Gap of a valence-bond solid of spins 3/2 and 1

An infinite chain repeats the sites A, B, C, D, of spins 3/2, 1, 1, 3/2. H = Σhᵢ has P(5/2) on AB, 2P(2) on BC, 3P(5/2) on CD and P(2) + 3P(3) on DA, where P(J) projects two neighbours on total spin J. Bound the bulk gap Δ.

All bounds are rounded outwards (lower ones down, upper ones up). The percentage width comes from the printed bounds, as does the percentage after “at least”, which is rounded down.

The ground state Ω has n = 1, 1, 1, 2 spin-½ singlets on AB, BC, CD, DA, which caps J at 3/2, 1, 3/2, 1, and is unique by the AKLT argument. With x = Sᵢ·Sᵢ₊₁:
AB: J = 1/2, 3/2, 5/2 has x = −5/2, −1, 3/2, so h = (2x + 5)(x + 1)/20
BC: J = 0, 1, 2 has x = −2, −1, 1, so h = (x + 2)(x + 1)/3
CD: J = 1/2, 3/2, 5/2 has x = −5/2, −1, 3/2, so h = 3(2x + 5)(x + 1)/20
DA: J = 0, 1, 2, 3 has x = −15/4, −11/4, −3/4, 9/4, so h = −(4x + 15)(4x + 11)(4x − 27)/2880

Upper bounds. The single mode ΣuᵢSᵢᶻΩ is orthogonal to Ω. Sᵢᶻ raises a bond's total spin J by at most 1, so the bond costs K|uᵢ − uᵢ₊₁|², with K the product of the top J's probability, the mean squared matrix element and the first penalty. Correlations are ⟨SᵢᶻSⱼᶻ⟩ = (Sᵢ+1)(Sⱼ+1)/3 times −n/(n+2) for each bond between.
bond | J: probability | squared element | K | −n/(n+2)
AB | 1/2: 4/9, 3/2: 5/9 | 3/2 → 5/2: 3/10 | 1/6 | −1/3
BC | 0: 1/3, 1: 2/3 | 1 → 2: 5/18 | 10/27 | −1/3
CD | 1/2: 4/9, 3/2: 5/9 | 3/2 → 5/2: 3/10 | 1/2 | −1/3
DA | 0: 3/8, 1: 5/8 | 1 → 2: 2/3 | 5/12 | −1/2
For uᵢ = (−1)ⁱ a cell has energy 157/27 and squared norm 1901/159, so Δ ≤ 0.487. Multiplying uᵢ by 3, 2, 0, 1 on A, B, C, D changes these to 346/27 and 5216/159, so Δ ≤ 0.391. Optimizing a plane wave that alters Ω's matrix-product tensors on 1, 2, 3, 4 sites (11, 36, 108, 374 parameters, 0.5 s) gives Δ ≤ 0.387, 0.3660, 0.3645, 0.3643 at a phase per cell of 0. On 3 sites, waves with Sᶻ = 0, 1, 2 give 0.3645, 0.3645, 1.02.

On three sites the penalized spins of the two bonds overlap by 6j symbols. The lowest sectors of h₁ + h₂ with several states in which both bonds can be penalized:
sites | total spin | bond spins | overlaps | least nonzero level
ABC | 3/2 | 5/2 × 2 | [[√5/10]] | 10E² − 30E + 19 = 0, E = (15 − √35)/10
ABC | 5/2 | 5/2 × 2 | [[√30/10]] | 5E² − 15E + 7 = 0, E = (15 − √85)/10
BCD | 3/2 | 2 × 5/2 | [[√5/10]] | 10E² − 50E + 57 = 0, E = (25 − √55)/10
BCD | 5/2 | 2 × 5/2 | [[√30/10]] | 5E² − 25E + 21 = 0, E = (25 − √205)/10
CDA | 1 | 5/2 × 2 | [[√5/10]] | 20E² − 80E + 57 = 0, E = (20 − √115)/10
CDA | 2 | 5/2 × 2,3 | [[√35/10,√2/10]] | 100E³ − 700E² + 1377E − 567 = 0, E = 0.5569
CDA | 3 | 5/2 × 2,3 | [[2√5/5,√5/5]] | 5E² − 35E + 54 = 0, E = (35 − √145)/10
DAB | 1 | 2 × 5/2 | [[√5/10]] | 20E² − 40E + 19 = 0, E = (10 − √5)/10
DAB | 2 | 2,3 × 5/2 | [[√35/10], [√2/10]] | 100E³ − 500E² + 659E − 189 = 0, E = 0.3968
DAB | 3 | 2,3 × 5/2 | [[2√5/5], [√5/5]] | 5E² − 25E + 28 = 0, E = (25 − √65)/10
Over all sectors, listed or not, the nonzero levels are at least 0.578 on ABC; 1.0682 on BCD; 0.5568 on CDA; 0.3967 on DAB. As H² ≥ Σ(hᵢ + hᵢ₊₁)² − Σhᵢ², and h² is at most its largest weight times h, H² ≥ γH holds with γ, set by DA, equal to 0.5568 + 0.3967 − 3, which is not positive.

Lower bounds. Let εₘ be the least nonzero level of m consecutive terms with open ends. Terms more than 1 apart commute, so their products are ≥ 0, and ‖h‖ ≤ 3. Squaring the block and adding its translates, as Knabe did, then gives Δ ≥ (mεₘ − 3)/(m − 1), which no length below makes positive. Gosset and Mozgunov's weights j(m + 1 − j) on the terms give (28/27)(ε₆ − 9/28) at m = 6. More flexibly, a semidefinite program makes Σᵢⱼhᵢhⱼ/(m − |i − j|) − γΣhᵢ/m + Y⊗1 − 1⊗Y ≥ 0 on the block, where Y acts on the excited states of m − 1 terms, within each total spin. Over all translates Y cancels and only distant products are missing, so H² ≥ γH and Δ ≥ γ.
m | largest matrix | εₘ ≥ | its total spin and sites | Gosset–Mozgunov | unknowns in Y | γ | seconds
2 | 3 | 0.3967 | 2, DAB | none | 5 | fails (≈ −0.23) | 0.04
3 | 8 | 0.3925 | 2, CDAB | none | 42 | 0.281 | 0.1
4 | 24 | 0.3915 | 2, CDABC | none | 344 | 0.352 | 0.3
5 | 81 | 0.3908 | 5/2, ABCDAB | none | 3084 | 0.3621 | 7
6 | 220 | 0.3800 | 2, DABCDAB | 0.0607 | – | not run | 0.6

What mattered at m = 4. Each version of that inequality is limited by a worst block state (uncertified), whose products at distance 0, 1, … add up to about the best γ, in units of its energy. With Y = 0 it has 8, 51, 35, 6% of its energy on successive terms, whereas Y forces equal shares, on average over where the block starts.
version | % of its energy in the leading parts of h | products by distance | γ
Y = 0 | DA(2): 50, AB(5/2): 35, CD(5/2): 9, BC(2): 6, the rest: <1 | 1.235, −1.172, 0.091, 0.0003 | 0.154
no products beyond distance 1 | DA(2): 40, AB(5/2): 32, BC(2): 15, CD(5/2): 13, the rest: <1 | 1.411, −1.243 | 0.168
full | DA(2): 45, AB(5/2): 39, BC(2): 9, CD(5/2): 7, the rest: <1 | 1.235, −0.957, 0.072, 0.003 | 0.352

So 0.3621 ≤ Δ ≤ 0.3643, a width of 0.60% of the upper bound. The bound from the best explicit u above is too high by at least 7.3%.